The 3dδ level of PN²¹⁺ at R = 0.8 bohr

An electron in ℝ³ has H = −½Δ − 15/r_A − 7/r_B in atomic units, with A and B fixed 0.8 apart. In ξ = (r_A+r_B)/0.8 and η = (r_B−r_A)/0.8, 3dδ has axial angular momentum m = 2, no node in ξ and no node in η. We enclose the 3dδ eigenvalue E.

Bounds are rounded outwards (lower ones down, upper ones up). Gaps and percentages come from the printed numbers, unless stated otherwise.

At R = 0 the level is the 3d state of charge 22, at −242/9. At large R, 3dδ becomes A's n = 3 parabolic state with n₁ = 0, n₂ = 0, at −25/2.

With E = −(25/8)p², 2r_Ar_B(H−E) splits into
X = −∂(ξ²−1)∂ + 4/(ξ²−1) + p²(ξ²−1) − 17.6ξ on ξ > 1 and Y = −∂(1−η²)∂ + 4/(1−η²) + p²(1−η²) − 6.4η on |η| < 1.
Let α be X's lowest eigenvalue, and β Y's lowest. Both grow with p, and they cancel at the p of 3dδ. So any p and λ with α ≥ λ ≥ −β prove E ≥ −(25/8)p², and the reverse inequalities prove the reverse.

For a lower bound take p = 2.55 and λ = −10, and put ν = 17.6/2p = 176/51 and x = 5.1(ξ−1). Expand in Laguerre functions, f = x e^(−x/2) Σ cₖLₖ⁽²⁾(x), whose squared norms go as the binomials C(k+2,2). X is the diagonal 10.2(k+3/2) − ν(ν−1) − 17.6, plus D†D with D = x d/dx + x/2 − 125/51, minus 10.2/(x+10.2). D†D is a sum of squares that link neighbouring k. The last term is −1 plus more squares, since f²x/(x+10.2) is the minimum of (f−d)² + xd²/10.2 over a second series d with coefficients dₖ. Dropping the squares that reach k ≥ 2 can only lower X + 10. It leaves a diagonal tail ≥ 18.6 and this form, exact in the proof and rounded here:
−1.758c₀² + 25.33c₁² + (1.451c₀ + 3c₁)² + (c₀ − d₀)² + 3(c₁ − d₁)² + 0.2941(d₀ − d₁)².
Gaussian elimination, here and below on the exact form, gives the pivots 1.29 (d₀), 0.574 (c₀), 3.14 (d₁), 3.81 (c₁). Each negative one counts an eigenvalue under λ, and with no negative pivot, α ≥ −10.

On series Σ (2l+1)uₗPₗ⁽²⁾(η) of associated Legendre functions, Y − 10 has the form Σ C(l+2,4)[(2l+1)(l²+l−16.4)uₗ² + 6.4(l+3)(uₗ−uₗ₊₁)² + 6.5025(l+3)(l+4)(uₗ−uₗ₊₂)²/(2l+3)]. Dropping the squares that reach l ≥ 6 leaves a tail ≥ 25.6 and this symmetric 4×4 band matrix:
l | diagonal | to l+1 | to l+2 | pivot
2 | 7.868 | −32 | −27.87 | 7.87
3 | 221.7 | −192 | −151.7 | 91.6
4 | 1378 | −672 | – | 261
5 | 6060 | – | – | 493
With no negative pivot, β ≥ 10 and E ≥ −(25/8)(2.55)² ≥ −20.33.

For an upper bound keep every square, but set the coefficients with k ≥ 2 or l ≥ 6 to zero, which can only raise α and β. At p = 2.53, λ = −10.15 and ν = 80/23, X + 10.15 gives
−1.890c₀² + 24.69c₁² + (1.478c₀ + 3c₁)² + 3(0.4783c₁)² + (c₀ − d₀)² + 3(c₁ − d₁)² + 0.2964(d₀ − d₁)² + 1.186d₁²,
which is about −3.9 at (d₀, c₀, d₁, c₁) = (19, 25, −1, −3), so α < −10.15. Y − 10.15 gives Σ C(l+2,4)[(2l+1)(l²+l−16.55)uₗ² + 6.4(l+3)(uₗ−uₗ₊₁)² + 6.4009(l+3)(l+4)(uₗ−uₗ₊₂)²/(2l+3)], which is about −1097 at (u₂, u₃, u₄, u₅) = (100, 19, 4, 1). So β < 10.15 and E < −20.00.

Keeping N Laguerre and L Legendre terms, and tuning p, gives these bounds on E. The spreads are the distances between the two bounds on α, and on β, at the true p.
N | L | α spread | β spread | lower | upper | gap/(−E) | time
0 | 0 | – | – | −43.0 | none | – | 7 ms
2 | 2 | 0.01 | 7 | −31.5 | −19.6 | 59% | 9 ms
2 | 4 | 0.01 | 0.2 | −20.25 | −20.05 | 1.0% | 7 ms
2 | 6 | 0.01 | 0.0004 | −20.070 | −20.057 | 0.065% | 8 ms
3 | 6 | 3×10⁻⁵ | 0.0004 | −20.06046 | −20.05999 | 0.0023% | 7 ms
3 | 8 | 3×10⁻⁵ | 3×10⁻⁷ | −20.060035 | −20.059999 | 0.00018% | 7 ms
4 | 8 | 5×10⁻⁷ | 3×10⁻⁷ | −20.06000984 | −20.06000889 | 4.7×10⁻⁶% | 8 ms
The first row, with no squares, solves 6p + 8.8/p − 77.44/p² = 19. With long cuts but one whole group of squares omitted, the bound is −28.8 without p²(1−η²) (44% too low), −25.9 without 6.4(1−η) (29% too low), −21.6 without D†D (7.7% too low) and −20.33 without the differences of the dₖ (1.3% too low).

Uncertified, the eigenfunctions of X and Y for 3dδ have ⟨ξ⟩ = 1.748, ⟨ξ²⟩ = 3.229, ⟨η⟩ = 0.360 and ⟨η²⟩ = 0.244. So ⟨1/r_A⟩ = (5/2)(1.748 + 0.360)/(3.229 − 0.244) = 1.77, ⟨1/r_B⟩ = (5/2)(1.748 − 0.360)/(3.229 − 0.244) = 1.16. Their unrounded values give ⟨−½Δ⟩ = 14.6 and, by the virial theorem, dE/dR = 6.9.

Changing B's charge at R = 0.8, cuts that reach a gap of 0.01% before rounding give:
Z_B | p | N | L | E
0 | 2.0 | 2 | 6 | [−12.501, −12.499]
1.75 | 2.1 | 2 | 6 | [−14.294, −14.291]
3.5 | 2.3 | 3 | 6 | [−16.147, −16.146]
5.25 | 2.4 | 3 | 6 | [−18.067, −18.066]
7 | 2.5 | 3 | 6 | [−20.061, −20.059]
8.75 | 2.7 | 3 | 6 | [−22.141, −22.140]
10.5 | 2.8 | 3 | 6 | [−24.327, −24.326]
The lowest m = 2 level is concave in Z_B, with slope −⟨1/r_B⟩, so the chords beside 7 prove 1.13 ≤ ⟨1/r_B⟩ ≤ 1.19.